Casimir bounds for spins 1/2 on a sawtooth ring of 8 triangles

All 16 sites have spin s = 1/2. H = Σ J Sᵢ·Sⱼ over 24 bonds:
J = 3 on 1–3, 1–15, 3–5, 5–7, 7–9, 9–11, 11–13, 13–15
J = 2 on 1–2, 1–16, 2–3, 3–4, 4–5, 5–6, 6–7, 7–8, 8–9, 9–10, 10–11, 11–12, 12–13, 13–14, 14–15, 15–16
Bound E₀, the lowest of its 65,536 energies, by splitting H into solvable pieces.

Bounds are rounded outwards (lower ones down, upper ones up). Gaps, the slack and its shares come from the printed numbers.

If H is a sum of pieces, E₀ is at least the sum of their lowest eigenvalues. S(A) sums the spins on the sites A, so S(A)² = Σ s(s+1) + 2Σ Sᵢ·Sⱼ. Two such spins of sizes a and b, coupled to c (written a ⊗ b → c), have S(A)·S(B) = [c(c+1) − a(a+1) − b(b+1)]/2. Images are under the 16 symmetries generated by (2 16)(3 15)(4 14)(5 13)(6 12)(7 11)(8 10) and (1 3)(4 16)(5 15)(6 14)(7 13)(8 12)(9 11).

Minimizing each bond, E₀ ≥ −16×2×(1/2)×(1/2 + 1) − 8×3×(1/2)×(1/2 + 1) = −42. That would need S₁·S(2,3,15,16) = −4×0.75 = −3, below its minimum −1.5.

A star is a site with some of its neighbours. A linear program shares the couplings among stars:
  1.5 S₁·S(2,3,15,16) ≥ −1.5×(1/2)×(2 + 1) = −2.25 [8 images]
  0.5 S₁·S(2,16) ≥ −0.5×(1/2)×(1 + 1) = −0.5 [8 images]
Pairs in several pieces get their full J: 1.5 + 0.5 = 2 on 1–2; 2×1.5 = 3 on 1–3 (and pairs equivalent by symmetry). So E₀ ≥ −8×2.25 − 8×0.5 = −22. No weights do better: ⟨Sᵢ·Sⱼ⟩ = −0.5 on 1–2, 1–16, 2–3, 3–4, 4–5, 5–6, 6–7, 7–8, 8–9, 9–10, 10–11, 11–12, 12–13, 13–14, 14–15, 15–16; −0.25 on 1–3, 1–15, 3–5, 5–7, 7–9, 9–11, 11–13, 13–15 obeys all such inequalities at this energy. But it makes S(1,2,3)² = 2.25 + 2×(−2×0.5 − 0.25) = −0.25, below its minimum 0.75.

Adding triangles:
  0.5 S₁·S(3,15) ≥ −0.5×(1/2)×(1 + 1) = −0.5 [8 images]
  S(1,2,3)² ≥ (1/2)×(3/2) = 0.75 [8 images]
Pairs in several pieces get their full J: 2 + 2×0.5 = 3 on 1–3 (and pairs equivalent by symmetry). Subtract the squares' s(s+1) terms, 24×0.75 = 18. So E₀ ≥ −8×0.5 + 8×0.75 − 18 = −16.

S(A)², S(B)² and S(A)·S(B) commute, so mixed pieces are solvable too, bonded or not:
  (2/7) S(1,3)·S(2,5,15) + (5/14) S(1,3)² is least at 1 ⊗ 3/2 → 1/2: (2/7)×(−5/2) + (5/14)×2 = 0 [8 images]
  (6/7) S(1,2,3)² ≥ (6/7)×(1/2)×(3/2) = 9/14 [8 images]
  −(4/7) S₁·S₅ ≥ −(4/7)×(1/2)×(1/2) = −1/7; likewise S₁·S₁₃, S₃·S₇, S₃·S₁₅, S₅·S₉, S₇·S₁₁, S₉·S₁₃ and S₁₁·S₁₅
Pairs in several pieces get their full J: 12/7 + 2/7 = 2 on 1–2; 12/7 + 5/7 + 2×2/7 = 3 on 1–3; 2×2/7 − 4/7 = 0 on 1–5 (and pairs equivalent by symmetry). Subtract the squares' s(s+1) terms, (184/7)×(3/4) = 138/7. So E₀ ≥ 8×9/14 − 8×1/7 − 138/7 = −110/7.

Any state's mean energy bounds E₀ from above. A collinear state with 3, 7, 11, 15 down frustrates 1–2, 1–16, 4–5, 5–6, 8–9, 9–10, 12–13, 13–14 and gives −8×0.75 − 8×0.5 + 8×0.5 = −6. In a coupled state Sᵢ acts as gᵢS(A) (projection theorem), with g = 1 at first. Joining A to B adds the energy K times the product S(A)·S(B), where K = Σ J gᵢgⱼ over the bonds between them:
  S₁₂ with S₁₃, 1/2 ⊗ 1/2 → 0: product (0 − 0.75 − 0.75)/2 = −0.75, K = 2, energy −1.5.
  S₂ with S₃, 1/2 ⊗ 1/2 → 0: product (0 − 0.75 − 0.75)/2 = −0.75, K = 2, energy −1.5.
  S₁₄ with S₁₅, 1/2 ⊗ 1/2 → 0: product (0 − 0.75 − 0.75)/2 = −0.75, K = 2, energy −1.5.
  S₁₀ with S₁₁, 1/2 ⊗ 1/2 → 0: product (0 − 0.75 − 0.75)/2 = −0.75, K = 2, energy −1.5.
  S₄ with S₅, 1/2 ⊗ 1/2 → 0: product (0 − 0.75 − 0.75)/2 = −0.75, K = 2, energy −1.5.
  S₁ with S₁₆, 1/2 ⊗ 1/2 → 0: product (0 − 0.75 − 0.75)/2 = −0.75, K = 2, energy −1.5.
  S₆ with S₇, 1/2 ⊗ 1/2 → 0: product (0 − 0.75 − 0.75)/2 = −0.75, K = 2, energy −1.5.
  S₈ with S₉, 1/2 ⊗ 1/2 → 0: product (0 − 0.75 − 0.75)/2 = −0.75, K = 2, energy −1.5.
So E₀ ≤ −8×1.5 = −12, with S = 0.

method | certified E₀ | relative gap to −13.163
24 bonds | ≥ −42.000 | 219%
+ 96 stars | ≥ −22.000 | 67%
+ 8 triangles | ≥ −16.000 | 22%
24 pieces as above | ≥ −15.715 | 19%
SDP, ⟨O†O⟩ ≥ 0 for O linear in the spins (12 moments, <0.1 s) | ≥ −22.001 | 67%
SDP, O quadratic (394 moments, 1 s) | ≥ −14.030 | 6.6%
collinear | ≤ −6.000 | 54%
coupled | ≤ −12.000 | 8.8%
matrix-product state (70 multiplets kept, S = 0, 2 s) | ≤ −13.163 | 0

Uncertified ⟨Sᵢ·Sⱼ⟩, averaged over images, in the matrix-product state (coupled state in brackets): −0.212 (−0.375) on 1–2, −0.266 (0.000) on 1–3. The last split's slack, −13.163 + 15.715 = 2.552, divides among its pieces by how far their means in that state (from unrounded correlations) exceed their minima:
piece | mean | minimum | share with images
−(4/7) S₁·S₅ | −0.014 | −1/7 | 40%
(6/7) S(1,2,3)² | 0.746 | 9/14 | 32%
(2/7) S(1,3)·S(2,5,15) + (5/14) S(1,3)² | 0.087 | 0 | 27%
Rounding makes the shares total 99%.